Ground state of 14 particles with the Riesz repulsion 1/r² in a 2D harmonic trap

14 identical classical particles move in 2 dimensions, each with the energy U = ρ²/2 at distance ρ from the centre. Each of the 91 pairs adds v = 1/r², with r the straight-line distance. Enclose the lowest energy E₀ over all configurations.

Bounds are rounded outwards (lower ones down, upper ones up). Gaps come from the printed bounds, and shares of the gap are rounded so that they add up.

The tangent in r² at r = 2.31 gives v ≥ 0.3748 − 0.03512r² (rounded outwards). As Σ_pairs r² ≤ 14 Σρ², each particle is left with U − 0.49168ρ² ≥ 0, and E₀ ≥ 34.1. A regular 14-gon at ρ = 2.01 has the distances 0.895, 1.744, 2.506, 3.143, 3.622, 3.919, 4.02. Unrounded, they give v = 1.25, 0.329, 0.159, 0.101, 0.0762, 0.0651, 0.0619, with U = 2.0201, so E₀ ≤ 56.44.

The best of 600 numerical descents (2 mirror lines), with its particles grouped by ρ, and with distances and energies from the unrounded positions:
particles | ρ | azimuths φ (°) | nearest r | ΣU | Σv within
4 | 0.83 to 0.89 | 36 126 216 306 | 1.213 | 1.4724 | 3.3990
10 | 1.96 to 2.22 | 0 36 72 108 144 180 216 252 288 324 | 1.28 to 1.32 | 22.0710 | 9.2554
Pairs between rows add 10.8890. The total, verified and rounded up, gives E₀ ≤ 47.087.

Let K(x, x′) = Σ_m K_m(ρ, ρ′) cos m(φ − φ′). If each K_m is a positive semidefinite form in a few functions of ρ, then Σ_ij K, with i = j included, is a sum of squares. Subtracting it and sharing the one-body terms among the pairs gives E₀ ≥ 91 min [v − 2K(x, x′) + W(x) + W(x′)] with W = [U − K(x, x)]/13. With functions adapted to the trial configuration above, a semidefinite program picks K at sampled positions, and the minimum is then bounded rigorously on small cells, and far out by the growth of U. Its dual, the relaxed optimum, is a pair distribution that no configuration need have. The table gives its (uncertified) particle count and mean ρ in zones cut midway between the rows above. Gaps are relative to 14a|v′(a)| = 17.1, with a = 1.28 the median nearest distance.
functions for m = 0, 1, … | relaxed optimum | lower bound | gap | seconds
3 1 1 1 | 10.8 at 1.18, 3.2 at 2.46 | 38.65 | 49% | 5.3
4 2 2 1 1 1 | 2.33 at 0.5, 11.67 at 1.85 | 44.06 | 18% | 5.3
5 3 3 2 2 2 1 1 1 | 4.94 at 0.96, 9.06 at 2.12 | 46.444 | 3.8% | 6.0
7 5 5 4 4 3 3 2 2 1 1 1 | 4.46 at 0.92, 9.54 at 2.13 | 47.021 | 0.39% | 6.4
9 7 7 6 6 5 5 4 4 3 3 3 2 2 1 1 1 | 4.36 at 0.9, 9.64 at 2.12 | 47.041 | 0.27% | 17

A harmonic costs nothing on a thin ring where its own sum vanishes. On the trial's largest row, the unrounded angles give Σ_ij cos m(φ − φ′) = 0, 0.0005, 0, 0.01, 0, 0.02, 0, 0.01, 0, 99.84, 0, 0.02, 0, 0.14 for m = 1 to 14. Of the best kernel's gap of 0.046 (with shares from unrounded values), 37% is the trial's Σ_ij K, led by m = 0 (30%) and m = 2 (3%). Passing from sampled positions to whole cells loses 25%, and the rest is pairs above the minimum.

The number n of particles with ρ < 1.4375 is 4 in the trial and 4.36 in the best kernel's relaxed optimum. Once n is fixed, pairs with two, one or no particles there can have separate minima. For n = 4 a new kernel gives 6 × 0.497301 + 40 × 0.516447 + 45 × 0.520462 ≥ 47.062. One more kernel is made for n = 0 to 3 together and one for n = 5 to 14 together (50 s in all), and each n takes the best bound from any kernel, the earlier ones included:
n | E, at least
0 to 1 | 47.497
2 | 47.376
3 | 47.214
4 | 47.062
5 | 47.084
6 | 47.177
7 to 14 | 47.266
Bounds above 47.087 rule out all but n = 4 and 5 for a ground state. In all, 47.062 ≤ E₀ ≤ 47.087, a gap of 0.15% against the tangent's 76%.